Casimir bounds for spins 1 on a cube

All 8 sites have spin s = 1. H = Σ J Sᵢ·Sⱼ over 12 bonds:
J = 4 on 1–2, 1–4, 1–6, 2–3, 2–7, 4–5, 5–6
J = 3 on 3–4, 3–8, 5–8, 6–7, 7–8
Bound E₀, the lowest of its 6561 energies, by splitting H into solvable pieces.

Bounds are rounded outwards (lower ones down, upper ones up). Gaps, the slack and its shares come from the printed numbers.

If H is a sum of pieces, E₀ is at least the sum of their lowest eigenvalues. S(A) sums the spins on the sites A, so S(A)² = Σ s(s+1) + 2Σ Sᵢ·Sⱼ. Two such spins of sizes a and b, coupled to c (written a ⊗ b → c), have S(A)·S(B) = [c(c+1) − a(a+1) − b(b+1)]/2. Images are under (3 7)(4 6).

Minimizing each bond, E₀ ≥ −7×4×1×(1 + 1) − 5×3×1×(1 + 1) = −86. That would need S₁·S(2,4,6) = −3×2 = −6, below its minimum −4.

A star is a site with some of its neighbours. A linear program shares the couplings among stars:
  4 S₁·S(2,4,6) ≥ −4×1×(3 + 1) = −16
  3 S₃·S(2,4,8) ≥ −3×1×(3 + 1) = −12; likewise S₇·S(2,6,8)
  3 S₅·S(4,6,8) ≥ −3×1×(3 + 1) = −12
  S₂·S(3,7) ≥ −1×(2 + 1) = −3
  S₅·S(4,6) ≥ −1×(2 + 1) = −3
Pairs in several pieces get their full J: 3 + 1 = 4 on 2–3, 4–5 (and pairs equivalent by symmetry). So E₀ ≥ −16 − 2×12 − 12 − 3 − 3 = −58. Bicliques such as S(1,3)·S(2,4) gain nothing.

Any state's mean energy bounds E₀ from above. A collinear state with 2, 4, 6, 8 down satisfies every bond and gives −7×4 − 5×3 = −43. In a coupled state Sᵢ acts as gᵢS(A) (projection theorem), with g = 1 at first. Joining A to B adds the energy K times the product S(A)·S(B), where K = Σ J gᵢgⱼ over the bonds between them:
  Align S(1,3,7) to 3: g = 1/3.
  Align S(4,6,8) to 3: g = 1/3.
  S(1,3,7) with S₂, 3 ⊗ 1 → 2: product (6 − 12 − 2)/2 = −4, K = 3×4×(1/3) = 4, energy −16; g scales by (12 − 4)/6 = 4/3 and −1/3.
  S(1,2,3,7) with S₅, 2 ⊗ 1 → 3: product (12 − 6 − 2)/2 = 2, K = 0, energy 0; g scales by (6 + 2)/12 = 2/3 and 1/3.
  S(1,2,3,5,7) with S(4,6,8), 3 ⊗ 3 → 0: product (0 − 12 − 12)/2 = −12, K = 2×4×(8/27)×(1/3) + 4×3×(8/27)×(1/3) + 2×4×(1/3)×(1/3) + 3×(1/3)×(1/3) = 259/81, energy −1036/27.
So E₀ ≤ −16 − 1036/27 = −1468/27, with S = 0.

method | certified E₀ | relative gap to −55.885
12 bonds | ≥ −86.000 | 54%
+ 32 stars | ≥ −58.000 | 3.8%
+ 6 bicliques | ≥ −58.000 | 3.8%
+ mixtures of S(A)², S(B)², S(A)·S(B) (<0.1 s) | ≥ −58.000 | 3.8%
SDP, ⟨O†O⟩ ≥ 0 for O linear in the spins (18 moments, <0.1 s) | ≥ −86.001 | 54%
SDP, O quadratic (244 moments, 0.1 s) | ≥ −56.110 | 0.40%
collinear | ≤ −43.000 | 23%
coupled | ≤ −54.370 | 2.7%
diagonalization (blocks ≤ 280, <0.1 s) | −55.886 to −55.885 | 0

Uncertified ⟨Sᵢ·Sⱼ⟩, averaged over images, in the ground state (coupled state in brackets): −1.250 (−1.333) on 1–2, −1.318 (−1.185) on 1–4, −1.328 (−1.333) on 2–3, −1.236 (−1.185) on 3–4, −1.320 (−1.185) on 3–8, −1.331 (−1.333) on 4–5, −1.244 (−1.333) on 5–8. The last split's slack, −55.885 + 58 = 2.115, divides among its pieces by how far their means in that state (from unrounded correlations) exceed their minima:
piece | mean | minimum | share with images
3 S₃·S(2,4,8) | −11.653 | −12 | 33%
4 S₁·S(2,4,6) | −15.54 | −16 | 22%
S₂·S(3,7) | −2.66 | −3 | 16%
S₅·S(4,6) | −2.66 | −3 | 16%
3 S₅·S(4,6,8) | −11.72 | −12 | 13%

Diagonalization finds S = 0 for the ground state. It puts other total spins, led by 1, above −53.136, so at least 2.749 higher.